Borromean windows of AAAAB and its parts, in Morse wells

Particles move in the three-dimensional continuum at zero total momentum, with H = Σkᵢpᵢ² + gΣxᵢⱼ v(rᵢⱼ), p = −i∇ and v(r) = exp(−2r) − exp(−r). Here k = ħ²/2m is 1 for A and 1 for B, and x is 0.5 for AA and 1 for AB. Like particles are bosons. For AAA, AAB, AAAA, AAAB and AAAAB, numbered as written, bound the critical g above which H has negative spectrum. Which can be bound while none of their parts is?

Bounds are rounded outwards (lower ones down, upper ones up), which can only narrow a proved window. The table's ratios come from the printed bounds, and are also rounded outwards.

Counting nodes at zero energy shows that p² + gv first binds at g₀ ∈ [1.8283, 1.8284]. So a pair binds at g₀(kᵢ + kⱼ)/x, which is in [7.313, 7.314] for AA and [3.656, 3.657] for AB.
If the kinetic energy T is at least Σaᵢⱼpᵢⱼ², with each pᵢⱼ conjugate to rᵢⱼ, then H ≥ 0 for g ≤ g₀ min(a/x). The naive shares (kᵢ + kⱼ)/(number of bodies − 1) drop each pair's overall motion, and Hall and Post's (kᵢ + kⱼ)(mᵢ + mⱼ)/Σm do not. Better still, take a simplex with squared edges Dᵢⱼ, put (Dⱼₗ − Dᵢₗ)/2Dᵢⱼ of each spectator's pₗ into pᵢⱼ, match T whenever pᵢ = −pⱼ and the rest vanish, and tune D until a is nearly proportional to x. Shares and their equations are exact rationals, used unrounded, and decimals of a/x are rounded down. In the other direction, a trial state has negative energy above g = ⟨T⟩/⟨−Σxv⟩.

AAA. For AA, the naive a/x = 2 gives 3.656, and Hall and Post's 8/3 gives 4.875. A Gaussian with ⟨r²⟩ ≈ 19.4 has ⟨T⟩ ≤ 0.4632 and ⟨Σxv⟩ ≤ −0.06400, so its energy is negative from g = 7.238.

AAB. For AA and AB, the naive a/x = (2, 1) gives 1.828, and Hall and Post's (8/3, 4/3) gives 2.437. Edges D₁₂ = 26 and D₁₃ = 21 give p₁₂ = (p₁ − p₂)/2 and p₁₃ = (p₁ − p₃)/2 − (5/42)p₂. Matching needs
a₁₂ + (338/441) a₁₃ = 2
(1/4) a₁₂ + (505/441) a₁₃ = 2
so T = (668/841) p₁₂² + (1323/841) (p₁₃² + p₂₃²). Now a/x ≥ (1.588, 1.573), and nothing binds up to 2.875. A Gaussian with ⟨r²⟩ ≈ (23.1, 18.8) has ⟨T⟩ ≤ 0.4544 and ⟨Σxv⟩ ≤ −0.1061, so its energy is negative from g = 4.283.

AAAA. For AA, the naive a/x = 4/3 gives 2.437, and Hall and Post's 2 gives 3.656. A Gaussian with ⟨r²⟩ ≈ 19.4 has ⟨T⟩ ≤ 0.6948 and ⟨Σxv⟩ ≤ −0.1280, so its energy is negative from g = 5.429.

AAAB. For AA and AB, the naive a/x = (4/3, 2/3) gives 1.218, and Hall and Post's (2, 1) gives 1.828. Edges D₁₂ = 5 and D₁₄ = 4 give p₁₂ = (p₁ − p₂)/2 and p₁₄ = (p₁ − p₄)/2 − (1/8)(p₂ + p₃). Matching needs
(3/2) a₁₂ + (25/32) a₁₄ = 2
(1/2) a₁₂ + (41/32) a₁₄ = 2
so T = (32/49) (p₁₂² + p₁₃² + p₂₃²) + (64/49) (p₁₄² + p₂₄² + p₃₄²). Now a/x ≥ (64/49, 64/49), and nothing binds up to 2.387. A Gaussian with ⟨r²⟩ ≈ (22.6, 18.3) has ⟨T⟩ ≤ 0.6766 and ⟨Σxv⟩ ≤ −0.1906, so its energy is negative from g = 3.550.

AAAAB. For AA and AB, the naive a/x = (1, 1/2) gives 0.914, and Hall and Post's (8/5, 4/5) gives 1.462. Edges D₁₂ = 44 and D₁₅ = 35 give p₁₂ = (p₁ − p₂)/2 and p₁₅ = (p₁ − p₅)/2 − (9/70)(p₂ + p₃ + p₄). Matching needs
2 a₁₂ + 0.7902 a₁₅ ≈ 2
(3/4) a₁₂ + 1.4139 a₁₅ ≈ 2
so T ≈ 0.5581 (p₁₂² + p₁₃² + p₁₄² + p₂₃² + p₂₄² + p₃₄²) + 1.119 (p₁₅² + p₂₅² + p₃₅² + p₄₅²). Now a/x ≥ (1.116, 1.118), and nothing binds up to 2.040. A Gaussian with ⟨r²⟩ ≈ (22.3, 17.9) has ⟨T⟩ ≤ 0.8997 and ⟨Σxv⟩ ≤ −0.2961, so its energy is negative from g = 3.039.

Sums of correlated Gaussians (their number and time in brackets) give upper bounds. The last column is the critical g relative to the g at which one of the cluster's pairs first binds, so it is at most 1.
cluster | critical g ≥ | ≤, small basis | ≤, large basis | ratio
AAA | 4.875 | 5.836 (8, 0.3 s) | 5.829 (32, 4.4 s) | [0.666, 0.798]
AAB | 2.875 | 3.394 (8, 0.1 s) | 3.372 (32, 1.5 s) | [0.786, 0.923]
AAAA | 3.656 | 4.655 (6, 1.2 s) | 4.647 (28, 23 s) | [0.499, 0.636]
AAAB | 2.387 | 3.009 (6, 0.3 s) | 2.985 (28, 6.3 s) | [0.652, 0.817]
AAAAB | 2.040 | 2.656 (6, 2.3 s) | 2.645 (28, 72 s) | [0.557, 0.724]
AAA is bound with no bound part for 5.829 < g ≤ 7.313. AAB is bound with no bound part for 3.372 < g ≤ 3.656. AAAA is bound with no bound part for 4.647 < g ≤ 4.875. AAAB has negative spectrum before any pair does, but AAB is only excluded up to 2.875, so which of them binds first is undecided. AAAAB has negative spectrum before any pair does, but AAAB is only excluded up to 2.387, so which of them binds first is undecided.